Delsarte–Yudin bounds for 31 particles on the sphere S² with the harmonic contact repulsion max(0, 1 − r/1.4)²

N = 31 classical particles lie on the unit sphere in ℝ³, and r is the chord between two. The energy E sums max(0, 1 − r/1.4)² over all 465 pairs, and E₀ is its minimum. Particles may coincide.

Bounds are rounded outwards (lower ones down, upper ones up). Gaps and the slack on the trial come from the printed bounds, and shares of the slack are rounded so that they add up.

Write max(0, 1 − r/1.4)² as f(t), with t = x·y = 1 − r²/2. The zonal polynomials of S² are P₁ = t, P₂ = (3t² − 1)/2, P₃ = (5t³ − 3t)/2, P₄ = (35t⁴ − 30t² + 3)/8, P₅ = (63t⁵ − 70t³ + 15t)/8, … By the addition theorem, each structure factor S_k = 1 + (2/31) Σ_pairs P_k(t) is a sum of squares. For h = Σ c_k P_k,
E = 480.5 c₀ − 15.5 h(1) + Σ_pairs (f − h) + 15.5 Σ_(k≥1) c_k S_k,
so E₀ ≥ 480.5 c₀ − 15.5 h(1) if h ≤ f and c₁, c₂, … ≥ 0. Numerically f = 0.0817 + 0.197 P₁ + 0.210 P₂ + 0.149 P₃ + 0.0793 P₄ + 0.0427 P₅ + 0.0331 P₆ + 0.0286 P₇ + 0.0208 P₈ + … No coefficient with 1 ≤ k ≤ 20 is below −10⁻⁵.

Linear programs find h, and interval arithmetic proves h ≤ f. The dual optimum (uncertified) gives a particle w partners at each contact point t, and its first negative S_k shows the least degree worth trying next. Up to degree 1 nothing beats h = 0 noticeably.
degree | t (w) with w ≥ 0.01 | f(t) | lower bound | next S_k ≤ −0.002 (k ≤ 30) | seconds
2 | −1 (7.5), 0.287 (22.5) | 0, 0.022 | 7.5 | S₃ = −15 | 0.06
3 | −0.594 (14.9), 0.52 (15.1) | 0, 0.09 | 21.05 | S₄ = −9.8 | 0.04
4 | −1 (3.1), −0.374 (13.2), 0.122 (3.5), 0.65 (10.2) | 0, 0, 0.003, 0.162 | 25.77 | S₅ = −8.1 | 0.05
5 | −1 (1.8), −0.603 (9.6), 0.11 (11.4), 0.737 (7.2) | 0, 0, 0.002, 0.232 | 26.350 | S₆ = −0.072 | 0.05
7 | −0.873 (4.9), −0.395 (9.3), 0.239 (9.6), 0.762 (6.1) | 0, 0, 0.014, 0.257 | 26.653 | S₈ = −3.6 | 0.06
9 | −1 (0.72), −0.822 (4.8), −0.4 (8), 0.149 (8.3), 0.559 (4), 0.797 (4.2) | 0, 0, 0, 0.005, 0.108, 0.297 | 26.809 | S₁₁ = −4.4 | 0.06
12 | −0.923 (2.8), −0.707 (3.7), −0.37 (7.1), 0.137 (7.8), 0.522 (4.1), 0.792 (4.6) | 0, 0, 0, 0.004, 0.091, 0.291 | 26.8272 | S₁₄ = −0.42 | 0.07
30 | −0.94 (2.1), …, 0.302 (2.8), 0.487 (0.81), 0.618 (2.6), 0.798 (4.1) | 0, …, 0.024, 0.076, 0.141, 0.298 | 26.8551 | – | 0.1

The best of 300 descents has, numerically, the point group C2, 16 kinds of site and the Delaunay coordinations 4 (×5), 5 (×6), 6 (×16), 7 (×4), with t from −0.998 to 0.838. Its S_k start 8×10⁻⁸, 0.00014, 9.9×10⁻⁵, 0.0010, 0.0052, 0.015, 0.035, 0.12. Its verified energy gives 26.8551 ≤ E₀ ≤ 26.9107. Random positions average 37.98, so the correlation energy (the amount that the upper bound saves) is 11.07. Relative to the correlation energy, the gap is 175% at degree 2, 53% at 3, 10% at 4, 5.1% at 5, 2.3% at 7, 0.92% at 9, 0.75% at 12 and 0.50% at 30.

A short certificate is exactly
h = 0.078787 + 0.18923 P₁ + 0.19835 P₂ + 0.1329 P₃ + 0.06075 P₄ + 0.02365 P₅ + 0.01419 P₆ + 0.01 P₇ + 0.00351 P₈ + 0.00048 P₁₁,
with h ≤ f proved on 29 subintervals. It has h(1) = 0.711847 against f(1) = 1, so E₀ ≥ 26.8235. Its slack on the trial is 0.0872. From unrounded values, the S_k supply 26.1% of that, including S₅ (2.2%), S₆ (3.7%), S₇ (6.2%), S₈ (7.7%) and S₁₁ (4.5%). The table shares out the rest, assigning the trial's pairs to the nearest local minimum of f − h.
t | P₁, P₂, P₃, P₄, P₅, P₆, P₇, P₈, P₁₁ | f | h | pairs | share of slack
−0.924 | −0.924, 0.781, −0.586, 0.362, −0.134, −0.075, 0.244, −0.357, 0.321 | 0 | −4×10⁻⁷ | 45 | 3.6%
−0.709 | −0.709, 0.254, 0.172, −0.405, 0.378, −0.155, −0.121, 0.296, 0.096 | 0 | −0.000013 | 58 | 3.1%
−0.369 | −0.369, −0.296, 0.428, −0.054, −0.306, 0.252, 0.089, −0.283, −0.228 | 0 | −0.000011 | 111 | 15.5%
0.137 | 0.137, −0.472, −0.199, 0.306, 0.235, −0.196, −0.251, 0.107, −0.236 | 0.003793 | 0.003783 | 125 | 37.4%
0.522 | 0.522, −0.091, −0.427, −0.322, 0.039, 0.306, 0.263, −0.01, −0.01 | 0.090966 | 0.090959 | 51 | 7.1%
0.792 | 0.792, 0.441, 0.054, −0.256, −0.408, −0.379, −0.208, 0.023, 0.268 | 0.290844 | 0.290843 | 75 | 7.2%

The same h gives E₀ ≥ 0.0393935N² − 0.3559235N for every N.
N | lower | upper
29 | 22.8081 | 22.8887
30 | 24.7764 | 24.8481
31 | 26.8235 | 26.9107
32 | 28.9493 | 29.0347
33 | 31.1540 | 31.2476